Uncertainty principles compared for a three-term power-law potential in four dimensions

A particle in four dimensions has H = −∇² + V with V = r² + 4r + 3/r² (ħ²/2m = 1). E₀ is its lowest energy. Find which inequalities for the kinetic energy T bound E₀, and how well.

Bounds are rounded outwards (lower ones down, upper ones up). Gaps and percentages come from the rounded numbers as printed.

The ground state has no node, so work among radial states. Here ∇²ψ = ψ″ + 3ψ′/r, with weight r³.

The radial field r^q has divergence (q + 3)r^(q − 1), so Cauchy–Schwarz gives 4T⟨r^(2q)⟩ ≥ (q + 3)²⟨r^(q − 1)⟩². The power means ⟨r^k⟩^(1/k) grow with k.

Hardy, q = −1. T ≥ ⟨1/r²⟩, so H ≥ U = r² + 4r + 4/r², and
  r²(U − 222/25) = r⁴ + 4r³ − 222r²/25 + 4 = (r − 11/10)²(r² + 31r/5 + 51/20) + (r − 473/500)² + 306/15625 ≥ 0
gives E₀ ≥ 222/25 = 8.88.

Coulomb, q = 0. With s = 1/⟨1/r⟩, T ≥ 9/(4s²), while ⟨r²⟩ ≥ s², ⟨r⟩ ≥ s and ⟨1/r²⟩ ≥ 1/s². So ⟨H⟩ ≥ F = s² + 4s + 21/(4s²), and
  s²(F − 79/8) = s⁴ + 4s³ − 79s²/8 + 21/4 = (s − 7/6)²(s² + 19s/3 + 107/90) + (847/360)(s − 41/33)² ≥ 0
gives E₀ ≥ 79/8 = 9.875.

Intermediate, q = 1/2. With s = ⟨r⟩, ⟨1/√r⟩² ≥ 1/s and T ≥ 49/(16s²), while ⟨r²⟩ ≥ s², ⟨r⟩ = s and ⟨1/r²⟩ ≥ 1/s². So ⟨H⟩ ≥ F = s² + 4s + 97/(16s²), and
  s²(F − 417/40) = s⁴ + 4s³ − 417s²/40 + 97/16 = (s − 5/4)²(s² + 13s/2 + 21/80) + 4(s − 19/16)² + 3/256 ≥ 0
gives E₀ ≥ 417/40 = 10.425.

Heisenberg, q = 1. With s = √⟨r²⟩, T ≥ 4/s². But ⟨r⟩ ≤ s points the wrong way for 4r, so the minimum of s² + 4s + 7/s², about 11.03, is not shown to be a bound.

Upper bound. The mean energy of any trial state is at least E₀. The state ψ = r e^(−a²r²/2) has ⟨rⁿ⁺²⟩/⟨rⁿ⟩ = (n + 6)/(2a²) and ⟨r⟩ = 15√π/(16a), and kinetic energy 3a²/2. So ⟨H⟩ = 3a²/2 + 3/a² + 15√π/(4a) + 3a²/2, which has a minimum near a = 1.24, and a = 5/4 gives E₀ ≤ 75/32 + 48/25 + 3√π + 75/32 = 2643/400 + 3√π < 11.925.

So 10.425 ≤ E₀ ≤ 11.925, a gap of 38% of the zero-point energy (3.92). Numerically (uncertified) E₀ ≈ 11.9168. On the same scale the lower bounds 8.880, 9.875 and 10.425 miss it by 77%, 52% and 38%, and the upper by 0.21%.